A Delsarte–Yudin test of the harmonic frame {0, 1, 3, 7, 9, 10} modulo 20 as a ground state of 1/(r² + 2) on ℂP⁵

N = 20 pure states of a system with 6 levels act as classical particles. Unit vectors x and y have the distance r = √(1 − |⟨x,y⟩|²). The energy E sums 1/(r² + 2) over all 190 pairs, and E₀ is its minimum. The candidate is the states with amplitudes ω^(ja)/√6, where ω = exp(2πi/20), a runs over 0, 1, 3, 7, 9, 10, and j = 0, …, 19.

Bounds are rounded outwards (lower ones down, upper ones up). Unlike other decimals, differences from a bound (also as percentages) use its printed value.

Among the a, the differences 1, 2, …, 10 modulo 20 occur 2, 2, 2, 1, 0, 2, 2, 1, 2, 2 times. So |Σ ω^(ja)|² = 5, 9, 5, 1, 0, 9, 5, 1, 5, 4 for j = 1, …, 10, and dividing by 36 gives the squared overlaps.

With t = |⟨x,y⟩|², a pair has f(t) = 1/(3 − t). The zonal polynomials of ℂP⁵ are P₁ = (6t − 1)/5, P₂ = (28t² − 14t + 1)/15, P₃ = (120t³ − 108t² + 24t − 1)/35, … Decimals are calculated from unrounded values, and then rounded.
t | partners n | f | P₁ | P₂ | P₃
0 | 2 | 1/3 | −1/5 | 1/15 | −1/35
1/36 | 4 | 36/107 | −1/6 | 41/972 | −23/1944
1/9 | 1 | 9/26 | −1/15 | −17/1215 | 121/8505
5/36 | 8 | 36/103 | −1/30 | −131/4860 | 1111/68040
1/4 | 4 | 4/11 | 1/10 | −1/20 | 1/280
So E/N = ½ Σ n f = 3.304638. The candidate's structure factors S_k = 1 + Σ n P_k are S₁ = 0, S₂ = 212/243, S₃ = 598/567, so it's a 1-design. Any configuration's S_k are sums of squares, and for h = Σ c_k P_k,
2E/N = 20c₀ − h(1) + Σ n (f − h) + Σ_(k≥1) c_k S_k.
A bound needs h ≤ f and c₁, c₂, … ≥ 0.

With S₁ = 0 the 19 partners have the mean t = 7/57, so Jensen's inequality suggests a tangent there. At t = 7/57, f = 57/164 and f′ = 3249/26896, so the tangent is h = 18981/53792 + (5415/53792) P₁. The slack f − h = (3249/26896)(t − 7/57)²/(3 − t) is nonnegative on [0, 1). Hence E₀/N ≥ (20c₀ − h(1))/2 = (20 × 18981/53792 − 6099/13448)/2, and
3.30182 ≤ E₀/N ≤ 3.30464.

These bounds differ by 0.00282, which is 4.9% of the 0.0572 saved over random positions. Of the slack, 21.6% comes from t = 0, 26.1% from t = 1/36, 0.1% from t = 1/9, 1.6% from t = 5/36 and 50.6% from t = 1/4. The candidate is not a ground state: numerical descent reaches a verified E/N ≤ 3.30184, which is below the candidate's E/N by 0.00280, or 99% of the gap. So 3.30182 ≤ E₀/N ≤ 3.30184.